Forces and potentials from energy bounds for ¹A′ and ³A″ in CH₂⁶⁺ (isosceles triangle with apex angle 120°, R = 1 bohr)

Two electrons move in the continuum around fixed nuclei: C and H(2) are each a distance R from H(1), at an angle of 120°, where R = 1. In atomic units Ĥ = h₁ + h₂ + 1/r₁₂, with h = −∇²/2 − 6/r_C − 1/r_H(1) − 1/r_H(2). Energies omit the nuclear repulsion, 1/1 + 6/1 + 6/1.732 ≈ 10.464. The point group is Cs, with C at (0.33, 0, 0), H(1) at (−0.61, −0.33, 0) and H(2) at (−1.37, 0.33, 0). In each of the sectors ¹A′ (totally symmetric) and ³A″ (transforming like z), the levels are E₀ ≤ E₁ ≤ …, with each multiplet counted once. What does an enclosure of E₀ prove about the exact state?

Bounds are rounded outwards (lower ones and ρ down, upper ones up), and the factor 2λ + 2c − s is rounded up. Relative widths come from the printed numbers.

Certified lower bounds on the levels of h include −19.596 (1a′), −6.876 (2a′), −5.961 (3a′), −5.933 (1a″), −3.391 (2a″) and −3.087 (3a″). Their sums bound the levels of Ĥ, as the repulsion is positive. Bazley's projection, 1/r₁₂ ≥ (Q r₁₂ Q)⁻¹ with Q spanned by the pairs of 45 orbitals, restores part of it:

sector | some low configurations without repulsion | Bazley's E₀ ≥ | Bazley's E₁ ≥
¹A′ | (1a′)² −39.192, 1a′ 2a′ −26.472, 1a′ 3a′ −25.557 | −35.840 | −25.180
³A″ | 1a′ 1a″ −25.529, 1a′ 2a″ −22.987, 1a′ 3a″ −22.683 | −24.227 | −22.268

A normalized ψ of K correlated Gaussians has λ = ⟨Ĥ⟩ and r = (Ĥ − λ)ψ. Even with half its kinetic energy, h is certified to stay above −40. So with T the electrons' kinetic energy and any s > 0, Ĥ + c ≥ (T + s)/2 for c = 80 + s/2. Given ρ ≤ E₁ and μ ≥ ⟨r|(Ĥ + c)⁻¹|r⟩, the weighted Temple inequality bounds λ − E₀ by ε = μ(ρ + c)/(ρ − λ). Where Bazley's bound on E₀ is closer, ε is the distance to that. The part χ of ψ orthogonal to the exact state lies above ρ and has ⟨χ|Ĥ − E₀|χ⟩ ≤ ε, so ‖χ‖² ≤ b = ε/(ρ − λ) and ⟨χ|T|χ⟩ ≤ τ = 2ε + (2λ + 2c − s)b. By hydrogen's inequality ⟨χ|1/r|χ⟩ ≤ ‖χ‖‖∇χ‖, its 1/r₁₂ is at most √(bτ), and its Σ1/r over both electrons twice that. For an operator A ≥ 0, √⟨A⟩ obeys the triangle inequality, so the exact mean lies between the two values (√⟨ψ|A|ψ⟩ ± √⟨χ|A|χ⟩)², once the larger is divided by 1 − b. Each step is rounded outwards, with μ covering the rounding of λ, and each ± has one more unit in its last digit for the rounding of the root before it.

¹A′ has ρ = −25.18, s = 20 and c = 90. Some smaller bases give:

K | λ | μ | ε | b | τ | √(T in ψ) ± √τ | exact T
16 | −35.5674 | 0.00502 | 0.0314 | 0.00303 | 0.333 | 5.690 ± 0.579 | [26, 40]
32 | −35.56925 | 0.000354 | 0.00221 | 0.000213 | 0.0234 | 5.690 ± 0.154 | [30.6, 34.2]
64 | −35.569379 | 2.16×10⁻⁵ | 0.000135 | 1.30×10⁻⁵ | 0.00143 | 5.6904 ± 0.0380 | [31.94, 32.82]

At K = 128 (14 s), λ = −35.5693868 and μ = 2.81×10⁻⁶. Rounding up, ε = 0.0000176, b = 0.0000176/10.3893868 = 1.70×10⁻⁶, τ = 2·0.0000176 + 88.87·1.70×10⁻⁶ = 0.000187 and √(bτ) = 1.79×10⁻⁵.

A | mean in ψ | its root ± √(bound in χ) | exact mean | relative width
T | 32.38060 | 5.6904 ± 0.0138 | [32.22, 32.54] | 0.99%
1/r₁₂ | 3.436485 | 1.85378 ± 0.00425 | [3.420, 3.453] | 0.96%
Σ1/r_C | 11.369038 | 3.37180 ± 0.00600 | [11.328, 11.410] | 0.72%
Σ1/r_H(1) | 2.013620 | 1.41902 ± 0.00600 | [1.996, 2.031] | 1.7%
Σ1/r_H(2) | 1.158625 | 1.07639 ± 0.00600 | [1.145, 1.172] | 2.3%

³A″ has ρ = −22.268, s = 20 and c = 90. Some smaller bases give:

K | λ | μ | ε | b | τ | √(T in ψ) ± √τ | exact T
32 | −24.1974 | 0.00118 | 0.0296 | 0.0154 | 1.78 | 4.64 ± 1.35 | [10, 37]
64 | −24.19785 | 0.000272 | 0.00955 | 0.00495 | 0.572 | 4.641 ± 0.758 | [15, 30]
128 | −24.19794 | 7.42×10⁻⁵ | 0.00261 | 0.00136 | 0.158 | 4.641 ± 0.399 | [17.9, 25.5]

At K = 256 (66 s), λ = −24.197967 and μ = 2.15×10⁻⁵. Rounding up, ε = 0.000755, b = 0.000755/1.929967 = 0.000392, τ = 2·0.000755 + 111.61·0.000392 = 0.0453 and √(bτ) = 0.00422.

A | mean in ψ | its root ± √(bound in χ) | exact mean | relative width
T | 21.5382 | 4.641 ± 0.214 | [19.5, 23.6] | 19%
1/r₁₂ | 1.24300 | 1.1149 ± 0.0651 | [1.10, 1.40] | 24%
Σ1/r_C | 7.32325 | 2.7062 ± 0.0920 | [6.83, 7.84] | 14%
Σ1/r_H(1) | 1.88720 | 1.3738 ± 0.0920 | [1.64, 2.15] | 27%
Σ1/r_H(2) | 1.15251 | 1.0736 ± 0.0920 | [0.96, 1.36] | 35%

The total energy E is E₀ ∈ [λ − ε, λ] plus the centres' own [10.4641, 10.4642]. The virial theorem gives the force on a uniform stretch, −R dE/dR = E + ⟨T⟩:

state | E | E + ⟨T⟩ | dE/dR | the frame tends to
¹A′ | [−25.1054, −25.1051] | [7.1146, 7.4349] | [−7.44, −7.11] | expand
³A″ | [−13.7347, −13.7337] | [5.7653, 9.8663] | [−9.9, −5.7] | expand

The exact means are ordered (with overlapping ones in braces) as follows.
T: ³A″ < ¹A′
1/r₁₂: ³A″ < ¹A′
Σ1/r_C: ³A″ < ¹A′
Σ1/r_H(1): {³A″, ¹A′}
Σ1/r_H(2): {³A″, ¹A′}